Density-matrix bounds for H₂NAlH as it twists about Al–N, (5e, 5o)

The model geometry is planar Cs, with these bond lengths in Å: Al–N 1.78; N–H1 1.01; N–H2 1.01; Al–H3 1.61. Angles: H1–N–Al 125°, H2–N–Al 124°, H3–Al–N 116°. Dihedral: H1–N–Al–H3 180°. From there the two halves turn rigidly about Al–N, until the dihedral H1–N–Al–H3 is θ = 180°, 160°, 140°, 125°, 110°, 100° and 90°. At each point H is the Coulomb Hamiltonian of 5 electrons in the 5 natural orbitals of a doublet CASSCF/cc-pVDZ solution, with 9 inner orbitals kept full. This finite model is defined by its integrals in double precision, and its lower bounds say nothing about the continuum.

Orbitals at 180° (main atomic weights; outer means beyond the valence shells):
1: σ(Al–N); N 2p 53%, N 2s 22%
2: π(Al–N); N 2p 86%, Al 3p 12%
3: on Al; Al 3p 55%, Al 3s 36%
4: partly outer N p
5: σ*(Al–N); Al 3p 39%, Al 3s 15%, non-valence 24%

E(θ) is H's lowest doublet eigenvalue, in millihartree (mEh) from −298.106 hartree. The correlation energy will mean its depth below Φ, the high-spin determinant of these orbitals with most weight in that state. How do the lower bounds hold up along this path, and what do they prove about its shape?

Energy bounds are rounded outwards (lower ones down, upper ones up). The gaps and percentages that follow come from the printed numbers.

⟨H⟩ is linear in the one- and two-electron density matrices (the moments), so its minimum under conditions that every state obeys is a lower bound, here certified in interval arithmetic. The minimizing moments are called the optimum. With annihilators a, occupations n = a†a and their total N, ⟨B†B⟩ ≥ 0 for any linear combination B of monomials aa (D), a†a† (Q) or a†a (G). For aaa (T1) or a†aa (T2), the three-electron terms cancel in ⟨B†B + BB†⟩ ≥ 0. With S_z = S = 1/2, the sum rules are ⟨X(N↑ − 3)⟩ = ⟨X(N↓ − 2)⟩ = ⟨XS₊⟩ = 0 for X = 1 or a†a.

Full CI gives the trial state Ψ, which is numerically exact, so the gaps below are the lower bounds' own slack.
θ | natural occupations | weight of Φ | correlation energy | E ≤
180° | 1.98 1.97 1.00 0.03 0.02 | 0.98 | 43.7 | −43.780
160° | 1.98 1.97 1.00 0.03 0.02 | 0.98 | 43.5 | −41.892
140° | 1.98 1.98 1.00 0.02 0.02 | 0.98 | 42.9 | −36.712
125° | 1.98 1.98 1.00 0.02 0.02 | 0.98 | 42.1 | −31.577
110° | 1.98 1.98 1.00 0.02 0.02 | 0.98 | 41.3 | −26.704
100° | 1.98 1.98 1.00 0.02 0.02 | 0.98 | 40.9 | −24.466
90° | 1.98 1.98 1.00 0.02 0.02 | 0.98 | 40.7 | −23.652

Lower bounds, with each gap as a share of the correlation energy:
θ | DQ | DQG | DQG+T1 | DQG+T1+T2
180° | −140.4 (221%) | −44.597 (1.9%) | −44.136 (0.81%) | −43.846 (0.15%)
160° | −138.0 (221%) | −42.701 (1.9%) | −42.244 (0.81%) | −41.957 (0.15%)
140° | −131.4 (221%) | −37.500 (1.8%) | −37.051 (0.79%) | −36.776 (0.15%)
125° | −124.5 (221%) | −32.333 (1.8%) | −31.900 (0.77%) | −31.638 (0.14%)
110° | −117.4 (220%) | −27.410 (1.7%) | −27.005 (0.73%) | −26.759 (0.13%)
100° | −113.9 (219%) | −25.148 (1.7%) | −24.757 (0.71%) | −24.517 (0.12%)
90° | −112.5 (218%) | −24.325 (1.7%) | −23.939 (0.71%) | −23.701 (0.12%)
mean seconds | 0.07 | 0.1 | 0.2 | 1.3

Next is the DQG optimum, uncertified. An eigenvalue is the least value of a condition's mean square over B with coefficients of norm 1 (– if above −10⁻⁵).
θ | DQG gap | largest difference from Ψ's occupations | T1 eigenvalue | T2 eigenvalue | gap closed by T1
180° | 0.817 | 0.0012 | −0.0010 | −0.0017 | 56%
160° | 0.809 | 0.0011 | −0.0010 | −0.0017 | 56%
140° | 0.788 | 0.0011 | −0.0010 | −0.0017 | 57%
125° | 0.756 | 0.0010 | −0.00094 | −0.0016 | 57%
110° | 0.706 | 0.0009 | −0.00088 | −0.0015 | 57%
100° | 0.682 | 0.0008 | −0.00085 | −0.0014 | 57%
90° | 0.673 | 0.0008 | −0.00084 | −0.0014 | 57%

At 180°, where the DQG gap is largest in mEh, Ψ has the leading weights |22100⟩ 0.977, |11111⟩ 0.0084, |20120⟩ 0.0079 (digits are occupations of that point's natural orbitals, in order). The DQG optimum violates T2, for example on orbitals 1 [σ(Al–N)], 2 [π(Al–N)], 4 [partly outer N p] and 5 [σ*(Al–N)]. Take B₁ = a†₄↓a₅↑a₄↑ and B₂ = a†₁↓a₄↑a₂↑ (braces are anticommutators).
rounded mean of | Ψ | DQG
{B₁†, B₁} = n₄↑(1−n₄↓)n₅↑ + (1−n₄↑)n₄↓(1−n₅↑) = n₄↓ − n₄↑n₄↓ + n₄↑n₅↑ − n₄↓n₅↑ | 0.0025 | 0.0027
{B₂†, B₂} = (1−n₁↓)n₂↑n₄↑ + n₁↓(1−n₂↑)(1−n₄↑) | 0.0004 | 0.0000
{B₁†, B₂} = −[n₄↑ + (1−n₄↑)]a†₁↓a†₅↑a₄↓a₂↑ = −a†₁↓a†₅↑a₄↓a₂↑ | 0.0010 | 0.0015
In the last column B₂ has a mean square of about zero, which by Cauchy–Schwarz leaves no room for such a cross term. For B = B₁ − 2B₂, ⟨B†B + BB†⟩ = 0.0027 + 4×0.0000 − 4×0.0015 = −0.0033, against 0.0001 in Ψ. Alone, this 2×2 block gives E ≥ −44.570, closing 3.3% of the gap.

That optimum also violates T1, for example on orbitals 1 [σ(Al–N)], 2 [π(Al–N)], 4 [partly outer N p] and 5 [σ*(Al–N)]. Take B₁ = a₅↑a₂↓a₁↓ and B₂ = a₄↓a₂↓a₂↑.
rounded mean of | Ψ | DQG
{B₁†, B₁} = n₁↓n₂↓n₅↑ + (1−n₁↓)(1−n₂↓)(1−n₅↑) = 1 − n₁↓ − n₂↓ − n₅↑ + n₁↓n₂↓ + n₁↓n₅↑ + n₂↓n₅↑ | 0.0025 | 0.0025
{B₂†, B₂} = n₂↑n₂↓n₄↓ + (1−n₂↑)(1−n₂↓)(1−n₄↓) | 0.0004 | −0.0001
{B₁†, B₂} = [n₂↓ + (1−n₂↓)]a†₁↓a†₅↑a₄↓a₂↑ = a†₁↓a†₅↑a₄↓a₂↑ | −0.0010 | −0.0015
The last column's −0.0001 for B₂ is already impossible, and the cross term makes it worse. For B = B₁ + 2B₂, ⟨B†B + BB†⟩ = 0.0025 − 4×0.0001 − 4×0.0015 = −0.0039, against 0.0001 in Ψ. Alone, this 2×2 block gives E ≥ −44.571, closing 3.2% of the gap.

At 90°, Ψ has the leading weights |22100⟩ 0.980, |02120⟩ 0.0032, |11111⟩ 0.0031. The DQG optimum violates T2, for example on orbitals 1 [σ(Al–N)], 2 [π(Al–N)] and 4, 5 [partly outer N p]. Take B₁ = a†₂↓a₅↑a₁↑, B₂ = a†₁↓a₅↑a₁↑ and B₃ = a†₂↓a₄↑a₁↑.
rounded mean of | Ψ | DQG
{B₁†, B₁} = n₁↑(1−n₂↓)n₅↑ + (1−n₁↑)n₂↓(1−n₅↑) = n₂↓ − n₁↑n₂↓ + n₁↑n₅↑ − n₂↓n₅↑ | 0.00887 | 0.00886
{B₂†, B₂} = n₁↑(1−n₁↓)n₅↑ + (1−n₁↑)n₁↓(1−n₅↑) | 0.00374 | 0.00371
{B₃†, B₃} = n₁↑(1−n₂↓)n₄↑ + (1−n₁↑)n₂↓(1−n₄↑) | 0.00288 | 0.00241
{B₁†, B₂} = −[n₁↑n₅↑ − (1−n₁↑)(1−n₅↑)]a†₁↓a₂↓ = (1 − n₁↑ − n₅↑)a†₁↓a₂↓ | −0.00197 | −0.00252
{B₁†, B₃} = [n₁↑(1−n₂↓) − (1−n₁↑)n₂↓]a†₅↑a₄↑ = (n₁↑ − n₂↓)a†₅↑a₄↑ | −0.00461 | −0.00464
{B₂†, B₃} = −[n₁↑ + (1−n₁↑)]a†₂↓a†₅↑a₄↑a₁↓ = −a†₂↓a†₅↑a₄↑a₁↓ | 0.00002 | −0.00010
For B = B₁ + B₂ + 2B₃, the last column gives ⟨B†B + BB†⟩ = 0.00886 + 0.00371 + 4×0.00241 − 2×0.00252 − 4×0.00464 − 4×0.00010 = −0.00179, against 0.00183 in Ψ. Alone, this 3×3 block, the better of two tried, gives E ≥ −24.310, closing 2.2% of the gap.

One point's lower bound and another's upper bound enclose E(90°) − E(180°), which the trial energies put at 20.128.
conditions | at least | at most | width over that
DQG | −24.325 − (−43.780) = 19.455 | −23.652 − (−44.597) = 20.945 | 7.4%
DQG+T1 | −23.939 − (−43.780) = 19.841 | −23.652 − (−44.136) = 20.484 | 3.2%
DQG+T1+T2 | −23.701 − (−43.780) = 20.079 | −23.652 − (−43.846) = 20.194 | 0.57%
DQG proves that 180° is the lowest of these points in this orbital space, whereas DQ cannot rule out 160°, 140°, 125°, 110°, 100° or 90°.